Which occupied and virtual blocks of T1 and T2 matter: 8 electrons in 8 orbitals of methyl isocyanate with its C1–H7 bond stretched to 1.95 Å

Methyl isocyanate (C₂H₃NO, SMILES CN=C=O, with its heavy atoms numbered from the left), with its C1–H7 bond stretched from 1.09 to 1.95 Å. Its heavy atoms lie in the xy plane. Bond lengths in Å: N–C3 1.19; C3–O 1.16. We keep 8 electrons in 8 localized RHF/cc-pVDZ orbitals, and freeze the other 22. Filled in the mean field: 1 = σ(N–C3), 2 = π(C3–O), 3 = σ(C1–H7), 4 = πz(N–C3). Empty: 5 = σ*(C1–H7), 6 = πz*(N–C3–O), 7 = π*(N–C3–O), 8 = σ*(N–C3).

H = Σ h_pq E_pq + ½ Σ (pq|rs)(E_pq E_rs − δ_qr E_ps), where E_pq = a_p†a_q + b_p†b_q, and a and b annihilate up and down electrons. Our bounds are for this finite model, defined by these rounded integrals, with h_pq = h_qp, (pq|rs) = (qp|rs) = (rs|pq) and all others zero. Repulsion integrals under 12 were replaced by their mean field. All energies are in millihartree.
h11 = −4242, h22 = −2711, h33 = −1996, h44 = −3242, h55 = −1863, h66 = −2756, h77 = −2733, h88 = −2560, h12 = 41, h13 = 5, h15 = −21, h17 = −36, h18 = −141, h23 = −14, h25 = 17, h27 = 225, h28 = −13, h35 = −216, h37 = 74, h38 = 62, h46 = −71, h57 = −63, h58 = 63, h78 = −35
(11|11) = 828, (11|22) = 324, (11|33) = 203, (11|44) = 610, (11|55) = 229, (11|66) = 532, (11|77) = 526, (11|88) = 765, (22|22) = 665, (22|33) = 129, (22|44) = 279, (22|55) = 137, (22|66) = 428, (22|77) = 472, (22|88) = 342, (33|33) = 469, (33|44) = 220, (33|55) = 468, (33|66) = 178, (33|77) = 174, (33|88) = 207, (44|44) = 579, (44|55) = 247, (44|66) = 471, (44|77) = 430, (44|88) = 595, (55|55) = 505, (55|66) = 196, (55|77) = 191, (55|88) = 235, (66|66) = 532, (66|77) = 495, (66|88) = 549, (77|77) = 543, (77|88) = 538, (88|88) = 773
(14|14) = 90, (16|16) = 28, (17|17) = 33, (18|18) = 150, (27|27) = 108, (35|35) = 159, (46|46) = 114, (48|48) = 36, (67|67) = 21, (68|68) = 45, (78|78) = 43
(11|12) = −14, (11|15) = 21, (11|18) = 60, (11|27) = −90, (11|35) = 45, (11|37) = −17, (11|38) = −22, (11|46) = 33, (11|57) = 25, (11|78) = −37, (22|17) = 18, (22|18) = −45, (22|25) = −17, (22|27) = 119, (22|28) = 13, (22|35) = 19, (22|37) = −16, (22|46) = −73, (33|18) = 19, (33|27) = −19, (33|35) = −13, (33|37) = 16, (33|38) = 15, (33|46) = 35, (44|18) = 75, (44|27) = −63, (44|35) = 51, (44|37) = −12, (44|38) = −16, (44|46) = 82, (44|57) = 25, (44|78) = −17, (55|18) = 27, (55|27) = −22, (55|35) = 14, (55|37) = 15, (55|38) = 15, (55|46) = 43, (66|18) = −23, (66|27) = −29, (66|35) = 37, (66|37) = −18, (66|38) = −17, (66|46) = −33, (66|57) = 12, (66|78) = −14, (77|17) = 15, (77|18) = −34, (77|27) = −30, (77|35) = 33, (77|37) = −20, (77|38) = −17, (77|46) = −38, (77|78) = −23, (88|15) = 21, (88|18) = 54, (88|27) = −90, (88|35) = 48, (88|37) = −19, (88|38) = −23, (88|46) = 31, (88|57) = 24, (88|58) = 12, (88|78) = −17
(14|48) = 17, (14|68) = 54, (16|48) = 28, (16|68) = −13, (17|18) = −23, (17|46) = −21, (17|78) = −17, (18|27) = 12, (18|46) = 99, (18|57) = 13, (18|58) = 13, (28|78) = −13, (35|46) = 13, (35|57) = 12, (35|58) = 14, (46|57) = 13

We want the energy E of the lowest singlet to within 0.2, using only some blocks of the three-index conditions. A block takes each factor from one class of the mean field's orbitals: occupied (o), {1,2,3,4}; virtual (v), {5,6,7,8}. The variational 2-RDM (two-electron reduced density matrix) lower bound, or bootstrap, is a semidefinite program. Its unknowns are the one- and two-body moments (expectation values), and it minimizes ⟨H⟩ under conditions that the true state meets. The moments that it finds, the minimizer, need not be those of any state. They can be taken real, and averaged over spin rotations and the changes of orbitals' signs that leave H unchanged. We start with the sum rules ⟨N⟩ = 8, ⟨E_pq N⟩ = 8⟨E_pq⟩ and ⟨S²⟩ = 0, and with ⟨O†O⟩ ≥ 0 for every O that removes two electrons (the P condition), adds two (Q) or moves one (G). At each step we try further conditions, shortlist them, and from that list keep the cheapest that meets the target, or else the cheapest that gains at least nine tenths as much as the best. A new block can be a matrix of its own, or share one with other blocks, which adds the entries between them. If it joins the last matrix that we kept, we count only the rise in cost.

For orbital 1, say, α1 = a1†a1, β1 = b1†b1, α1′ = 1 − α1, n1 = E11, m1 = 2 − n1, S1 is its spin, and z1 and d1 project on zero and double occupation. A configuration lists the number of electrons in each orbital. The upper bound comes from a trial state, here the lowest singlet eigenvector, at −15046.106. Its main configurations, with their weights rounded down, are 22220000 90.3%, 22022000 6.8%, 22200200 0.84%, 20220020 0.66%, 12210101 0.43%, 22210100 0.15%. Numbers are computed in floating point unless they are called proved. Proved bounds are rounded outwards. Unproved energies and gains can be off by 1 in their last digit, as we round them so that they add up. Working uses the printed numbers, an expectation value given without working uses the unrounded moments, and a 0 may be a small number rounded.

Step 1. P, Q and G give −15052.373, which leaves a gap of 6.267. We show a few of the moments, rounded, in units of 10⁻⁴. We mostly pick ones that differ a lot from the trial state's, or that a test below depends on.
moment | meaning | trial state | minimizer
m2m4 | holes in π(C3–O) times holes in πz(N–C3) | 8 | 439
m2n6 | holes in π(C3–O) times electrons in πz*(N–C3–O) | 8 | 430
m4n5 | holes in πz(N–C3) times electrons in σ*(C1–H7) | 44 | 211
m4n7 | holes in πz(N–C3) times electrons in π*(N–C3–O) | 12 | 398
n6n7 | electrons in πz*(N–C3–O) times electrons in π*(N–C3–O) | 11 | 379
E64² | a pair from πz(N–C3) to πz*(N–C3–O) | −1918 | −2136
E72² | a pair from π(C3–O) to π*(N–C3–O) | −1699 | −2062
Against the trial state, the minimizer changes the terms of H that move no electrons by +7.19. Among the others, it saves most on moving a pair from π(C3–O) to π*(N–C3–O) (−3.92), then a pair from πz(N–C3) to πz*(N–C3–O) (−2.48), then two electrons from σ(N–C3) and πz(N–C3) to πz*(N–C3–O) and σ*(N–C3) (−1.95).
With K = n5 + n6 + n7 + n8 electrons excited, ⟨K(K − 1)⟩/⟨K⟩ would be 1 for double excitations alone. It is 1.07 in the trial state and 1.87 in the minimizer, whose excitations come in larger bunches.

To find the numbered tests, we scan thousands of simple three-index inequalities at the minimizer, and pick a few that it breaks, favouring short ones with a large estimated gain.

Erdahl's T2 condition is ⟨O†O + OO†⟩ ≥ 0 for any sum O of products of a creator followed by two annihilators. The three-body terms cancel.
(1) This tests the amplitude for moving a pair from πz(N–C3) to πz*(N–C3–O) with the T2 operators u = E24a4 and v = E26a6, writing (u,v) for ⟨u†v + vu†⟩.
(u,u) = ⟨½ m2 + z4 − ½ m2m4⟩ = ½(237) + 125 − ½(439) = 24
(v,v) = ⟨1 − ½ m2 − n6 + d6 + ½ m2n6⟩ = 10000 − ½(237) − 341 + 121 + ½(430) = 9876.5
(u,v) = ⟨½ E64²⟩ = ½(−2136) = −1068
For O = 9u + v, (O,O) = 81(24) + 9876.5 + 18(−1068) = −7403.5, which is impossible. The trial state gives 6488.

T1 is like T2, but for products of three annihilators.
(2) This tests the amplitude for moving a pair from πz(N–C3) to πz*(N–C3–O) with the T1 operators u = a2a6b6 and v = a2a4b4.
(u,u) = ⟨α2α6β6 + α2′α6′β6′⟩ = ⟨½ m2 + d6 − ½ m2n6⟩ = ½(237) + 121 − ½(430) = 24.5
(v,v) = ⟨α2α4β4 + α2′α4′β4′⟩ = ⟨1 − ½ m2 − m4 + z4 + ½ m2m4⟩ = 10000 − ½(237) − 348 + 125 + ½(439) = 9878
(u,v) = ⟨a6†b6†b4a4⟩ = ⟨½ E64²⟩ = ½(−2136) = −1068
For O = 9u + v, (O,O) = 81(24.5) + 9878 + 18(−1068) = −7361.5, which is impossible. The trial state gives 6369.

A condition's cost is its number of Lagrange multipliers: one for an equation or inequality, and r(r + 1)/2 for each spin block with r rows, which makes 6304 for P, Q and G. Its least eigenvalue is that of its matrix at the current minimizer, in the moments' units, with a row for each distinct product of operators. Its gain is the rise in the bound when we add it and solve again.
condition | cost | least eigenvalue | gain
T1 on ooo | 220 | 9128 | 0.000
T1 on oov | 2380 | −38 | 0.686
T1 on ovv | 2380 | −29 | 0.806
T1 on vvv | 220 | 9125 | 0.000
T2 on o†oo | 2380 | −18 | 0.141
T2 on o†ov | 10336 | −27 | 0.832
T2 on o†vv | 2380 | 9116 | 0.000
T2 on v†oo | 2380 | 9117 | 0.000
T2 on v†ov | 10336 | −35 | 0.662
T2 on v†vv | 2380 | −24 | 0.037
We keep T1 on ovv, and the gap falls to 5.461.

Step 2.
moment | meaning | trial state | minimizer
m2m4 | holes in π(C3–O) times holes in πz(N–C3) | 8 | 455
m2n6 | holes in π(C3–O) times electrons in πz*(N–C3–O) | 8 | 451
m4n7 | holes in πz(N–C3) times electrons in π*(N–C3–O) | 12 | 448
E64² | a pair from πz(N–C3) to πz*(N–C3–O) | −1918 | −2078
E72² | a pair from π(C3–O) to π*(N–C3–O) | −1699 | −2079
⟨K(K − 1)⟩/⟨K⟩ is 2.02, against 1.07 in the trial state.

(3) This tests the amplitude for moving a pair from πz(N–C3) to πz*(N–C3–O) with the T1 operators u = a4b4a7 and v = a6b6a7.
(u,u) = ⟨α4β4α7 + α4′β4′α7′⟩ = ⟨½ n7 + z4 − ½ m4n7⟩ = ½(254) + 121 − ½(448) = 24
(v,v) = ⟨α6β6α7 + α6′β6′α7′⟩ = ⟨1 − n6 − ½ n7 + d6 + ½ n6n7⟩ = 10000 − 325 − ½(254) + 118 + ½(440) = 9886
(u,v) = ⟨a6†b6†b4a4⟩ = ⟨½ E64²⟩ = ½(−2078) = −1039
For O = 10u + v, (O,O) = 100(24) + 9886 + 20(−1039) = −8494, which is impossible. The trial state gives 8093.

From here on we list a block on its own only if its least eigenvalue is negative, and among the six lowest for single blocks. We try only a few shared matrices: up to five that add a block to the last matrix that we kept and, from step 3, up to two that pair new blocks of the other type, T1 or T2. Where there are more to choose from, we compare their least eigenvalues, and favour low ones. We solve with 12 conditions, and list 8.
condition | cost | least eigenvalue | gain
T1 on oov | 2380 | −11 | 0.510
T2 on o†oo | 2380 | −8.5 | 0.058
T2 on o†ov | 10336 | −13 | 0.338
T2 on v†ov | 10336 | −11 | 0.471
T2 on v†vv | 2380 | −1.5 | 0.003
T1 on ovv and ooo in one matrix | 1596 | −94 | 1.385
T1 on ovv and oov in one matrix | 7052 | −29 | 1.661
T1 on ovv and vvv in one matrix | 1596 | −8.6 | 0.181
We keep T1 on ovv and oov in one matrix, and the gap falls to 3.800.

Step 3.
moment | meaning | trial state | minimizer
m2m4 | holes in π(C3–O) times holes in πz(N–C3) | 8 | 364
m2n6 | holes in π(C3–O) times electrons in πz*(N–C3–O) | 8 | 366
n6n7 | electrons in πz*(N–C3–O) times electrons in π*(N–C3–O) | 11 | 363
E64² | a pair from πz(N–C3) to πz*(N–C3–O) | −1918 | −2114
E72² | a pair from π(C3–O) to π*(N–C3–O) | −1699 | −1923
⟨K(K − 1)⟩/⟨K⟩ is 1.74, against 1.07 in the trial state.

(4) This tests the amplitude for moving a pair from πz(N–C3) to πz*(N–C3–O) with the T2 operators u = E76a6, v = E56a6 and w = E74a4.
(u,u) = ⟨½ n7 + d6 − ½ n6n7⟩ = ½(214) + 117 − ½(363) = 42.5
(v,v) = ⟨½ n5 + d6 − ½ n5n6⟩ = ½(1439) + 117 − ½(258) = 707.5
(w,w) = ⟨1 − m4 − ½ n7 + z4 + ½ m4n7⟩ = 10000 − 319 − ½(214) + 118 + ½(366) = 9875
(u,v) = ⟨½ E75 − ½ E75n6⟩ = ½(−75) − ½(−4) = −35.5
(u,w) = ⟨½ E64²⟩ = ½(−2114) = −1057
(v,w) = 0
For O = 11u + v + w, (O,O) = 121(42.5) + 707.5 + 9875 + 22(−35.5) + 22(−1057) + 2(0) = −8310, which is impossible. The trial state gives 9771.

We solve with 12 conditions, and list 6.
condition | cost | least eigenvalue | gain
T2 on o†ov | 10336 | −4.8 | 0.106
T2 on v†ov | 10336 | −3.0 | 0.054
T1 on ovv, oov and ooo in one matrix | 2972 | −81 | 1.242
T1 on ovv, oov and vvv in one matrix | 2972 | −80 | 1.313
T2 on o†vv and v†ov in one matrix | 22444 | −95 | 1.618
T2 on o†ov and v†oo in one matrix | 22444 | −85 | 1.345
The last addition has cut the gain of T2 on v†ov from 0.471 to 0.054. We keep T2 on o†vv and v†ov in one matrix, and the gap falls to 2.182.

Step 4. The unit is now 10⁻⁵.
moment | meaning | trial state | minimizer
z1 | σ(N–C3) empty | 196 | 226
m2m4 | holes in π(C3–O) times holes in πz(N–C3) | 84 | 1376
m2n6 | holes in π(C3–O) times electrons in πz*(N–C3–O) | 85 | 1397
E64² | a pair from πz(N–C3) to πz*(N–C3–O) | −19179 | −20097
E41E86 | electrons from σ(N–C3) to πz(N–C3) and from πz*(N–C3–O) to σ*(N–C3) | −1512 | −1704
Against the trial state, the minimizer changes the terms of H that move no electrons by +3.90. Among the others, it saves most on moving a pair from πz(N–C3) to πz*(N–C3–O) (−1.05), then a pair from π(C3–O) to π*(N–C3–O) (−0.94), then two electrons from σ(N–C3) and πz(N–C3) to πz*(N–C3–O) and σ*(N–C3) (−0.90).
⟨K(K − 1)⟩/⟨K⟩ is 1.32, against 1.07 in the trial state.

(5) This tests the amplitude for moving two electrons from σ(N–C3) and πz*(N–C3–O) to πz(N–C3) and σ*(N–C3) with the T2 operators u = b1†a1a8, v = b1†a1a7 and w = b4†a1a6.
(u,u) = ⟨α1β1′α8 + α1′β1α8′⟩ = ⟨½ m1 − z1 + ⅔ S1·S8⟩ = 58
(v,v) = ⟨α1β1′α7 + α1′β1α7′⟩ = ⟨½ m1 − z1 + ⅔ S1·S7⟩ = 234
(w,w) = ⟨α1β4′α6 + α1′β4α6′⟩ = ⟨½ m1 − ¼ m1m4 − ¼ m1n6 + ¼ m4n6 + ⅓ S1·S4 + ⅓ S1·S6 + ⅓ S4·S6⟩ = 1213
(u,v) = ⟨−a8†a7α1′ + a8†a7β1′⟩ = ⟨⅙ E87m1 − ⅓ E81E17⟩ = 59
(u,w) = ⟨−a8†b4†b1a6⟩ = ⟨−⅓ E41E86 − ⅙ E81E46⟩ = 270
(v,w) = ⟨−a7†b4†b1a6⟩ = ⟨−⅓ E41E76 − ⅙ E71E46⟩ = 15
For O = 4u − v − w, (O,O) = 16(58) + 234 + 1213 − 8(59) − 8(270) + 2(15) = −227, which is impossible. The trial state gives 269.

We solve with 11 conditions, and list 6.
condition | cost | least eigenvalue | gain
T2 on o†ov | 10336 | −31 | 0.061
T2 on o†vv, v†ov and o†oo in one matrix | 16780 | −139 | 0.591
T2 on o†vv, v†ov and o†ov in one matrix | 40544 | −141 | 0.818
T2 on o†vv, v†ov and v†oo in one matrix | 16780 | −36 | 0.166
T2 on o†vv, v†ov and v†vv in one matrix | 16780 | −34 | 0.179
T1 on ooo and vvv in one matrix | 856 | 90973 | 0.000
We keep T2 on o†vv, v†ov and o†ov in one matrix, and the gap falls to 1.364.

Step 5. The unit is now 10⁻⁴.
moment | meaning | trial state | minimizer
m2m4 | holes in π(C3–O) times holes in πz(N–C3) | 8 | 84
m2n6 | holes in π(C3–O) times electrons in πz*(N–C3–O) | 8 | 89
m4n7 | holes in πz(N–C3) times electrons in π*(N–C3–O) | 12 | 84
E64² | a pair from πz(N–C3) to πz*(N–C3–O) | −1918 | −1959
E72² | a pair from π(C3–O) to π*(N–C3–O) | −1699 | −1758

We solve with 9 conditions, and list 4.
condition | cost | least eigenvalue | gain
T2 on o†vv, v†ov, o†ov and o†oo in one matrix | 26508 | −9.0 | 0.736
T2 on o†vv, v†ov, o†ov and v†oo in one matrix | 26508 | −4.1 | 0.252
T2 on o†vv, v†ov, o†ov and v†vv in one matrix | 26508 | −3.3 | 0.292
T1 on ooo and vvv in one matrix | 856 | 9081 | 0.000
We keep T2 on o†vv, v†ov, o†ov and o†oo in one matrix, and the gap falls to 0.628.

Step 6.
moment | meaning | trial state | minimizer
m2m4 | holes in π(C3–O) times holes in πz(N–C3) | 8 | 35
m2n6 | holes in π(C3–O) times electrons in πz*(N–C3–O) | 8 | 36
n6n7 | electrons in πz*(N–C3–O) times electrons in π*(N–C3–O) | 11 | 38
E64² | a pair from πz(N–C3) to πz*(N–C3–O) | −1918 | −1943
E72² | a pair from π(C3–O) to π*(N–C3–O) | −1699 | −1725

We solve with 7 conditions, and list 3.
condition | cost | least eigenvalue | gain
T2 on o†vv, v†ov, o†ov, o†oo and v†oo in one matrix | 31180 | −3.1 | 0.196
T2 on o†vv, v†ov, o†ov, o†oo and v†vv in one matrix | 31180 | −2.9 | 0.315
T1 on ooo and vvv in one matrix | 856 | 9082 | 0.000
We keep T2 on o†vv, v†ov, o†ov, o†oo and v†vv in one matrix, and the gap falls to 0.313.

Step 7.
moment | meaning | trial state | minimizer
m2n6 | holes in π(C3–O) times electrons in πz*(N–C3–O) | 8 | 29
m4n7 | holes in πz(N–C3) times electrons in π*(N–C3–O) | 12 | 31
n6n7 | electrons in πz*(N–C3–O) times electrons in π*(N–C3–O) | 11 | 31
E64² | a pair from πz(N–C3) to πz*(N–C3–O) | −1918 | −1932
E72² | a pair from π(C3–O) to π*(N–C3–O) | −1699 | −1713
Against the trial state, the minimizer changes the terms of H that move no electrons by +0.68. Among the others, it saves most on moving a pair from πz(N–C3) to πz*(N–C3–O) (−0.16), then a pair from π(C3–O) to π*(N–C3–O) (−0.15), then an electron from πz(N–C3) to πz*(N–C3–O) (−0.10).

We solve with 5 conditions, and list 2.
condition | cost | least eigenvalue | gain
T2 on o†vv, v†ov, o†ov, o†oo, v†vv and v†oo in one matrix | 35852 | −1.6 | 0.185
T1 on ooo and vvv in one matrix | 856 | 9089 | 0.000
We keep T2 on o†vv, v†ov, o†ov, o†oo, v†vv and v†oo in one matrix, and the gap falls to 0.128.

T2′ extends T2 by letting each of its two squares add its own single annihilators, on any of the same orbitals, to O.
These seven additions cost 165960, and meet the target. Leaving out each matrix in turn would lose 0.000 and 3.672. So T1 on ovv and oov in one matrix, the costliest that the target can spare, could now be dropped, which would save 9432 and leave a gap of 0.128. For comparison, P, Q and G would leave 2.241 with all of T1 at a cost of 15792, or 0.128 with all of T2′ at a cost of 164856.

For the conditions that we kept, the Lagrange multipliers write H as a constant plus terms with nonnegative expectation values (a sum-of-squares certificate, too long to print). Rounding them and the trial state, checking in exact arithmetic and rounding the result outwards proves −15046.235 ≤ E ≤ −15046.106.
Evaluating the certificate in the trial state shows where the remaining gap is, rounded so as to add up: 0.001 in P, 0.021 in G and 0.106 in T2 on o†vv, v†ov, o†ov, o†oo, v†vv and v†oo in one matrix. The other conditions have under 0.001 each.